Three different atoms in a one-dimensional trap

Atoms A, B and C of masses 1, 6 and 1 move on a continuous line, each in a harmonic trap with ħ = ω = 1. Pairs repel by gδ(x − x′), with g(AB) = 0.5, g(AC) = 5 and g(BC) = 2. E is the third level of odd parity of the internal motion, without the centre of mass's ½.

Bounds are rounded outwards (lower ones down, upper ones up). Gaps come from the printed numbers.

In mass-scaled coordinates this is a plane oscillator, where a pair of reduced mass μ makes a δ line of strength γ = g√μ: 0.5√(6/7) = 0.46291 for AB, 5√(1/2) = 3.5355 for AC and 2√(6/7) = 1.8516 for BC. Each ordering fills a wedge of angle φ, with cos²φ = (6/7) × (1/2)/1² = 3/7 (49.11°) for BAC, cos²φ = (6/7) × (6/7)/6² = 1/49 (81.79°) for ABC and cos²φ = (1/2) × (6/7)/1² = 3/7 (49.11°) for ACB. Free levels are 2, 2, 4, 4, 4, 4, 6, 6, …, and hard cores on all three pairs give 1 + 180°/49.11° in ACB, so 4 ≤ E ≤ 4.666.

Weinstein weakens each line by letting it act on only n Hermite modes. With G their free resolvent, each negative eigenvalue of 1/γ + G(ε) is a level lifted above ε. One mode for each line lifts this level by less than 0.01.

Rayleigh–Ritz with polynomials in each wedge's polar coordinates gives upper bounds. Gaps are relative to the shift from 4, about 0.178.
n | trial functions | lower | upper | gap | time
1 | hard cores | 4.00 | 4.67 | 376% | 0.097 s
2 | 18 | 4.17 | 4.37 | 112% | 0.11 s
4 | 60 | 4.17840 | 4.17861 | 0.12% | 0.12 s
8 | 126 | 4.1784322 | 4.1784370 | 0.0027% | 0.18 s
16 | 270 | 4.17843595 | 4.17843666 | 0.00040% | 0.39 s
So 4.17843595 ≤ E ≤ 4.17843666. Eight modes give 4.143 without AB (whose trial ⟨V⟩ is 0.034), 4.102 without AC (whose trial ⟨V⟩ is 0.023) and 4.041 without BC (whose trial ⟨V⟩ is 0.105).

The same methods enclose the other low levels of this symmetry.
level | free | bounds (lower at n = 8) | all cores hard
lowest | 2 | [2.412167, 2.412185] | 1 + 180°/81.79° ≈ 3.201 in ABC
second | 2 | [3.307179, 3.307244] | 1 + 180°/49.11° ≈ 4.665 in BAC
fourth | 4 | [4.374517, 4.374563] | 3 + 180°/81.79° ≈ 5.201 in ABC
fifth | 4 | [4.824412, 4.824413] | 1 + 360°/81.79° ≈ 5.402 in ABC
sixth | 4 | [5.21031, 5.21058] | 3 + 180°/49.11° ≈ 6.665 in BAC

Scaling all couplings:
g(AB), g(AC), g(BC) | lower at n = 16 | upper
0.05, 0.5, 0.2 | 4.0185673 | 4.0185674
0.25, 2.5, 1 | 4.0922821 | 4.0922824
1, 10, 4 | 4.3123873 | 4.3123890
5, 50, 20 | 4.5725156 | 4.5725163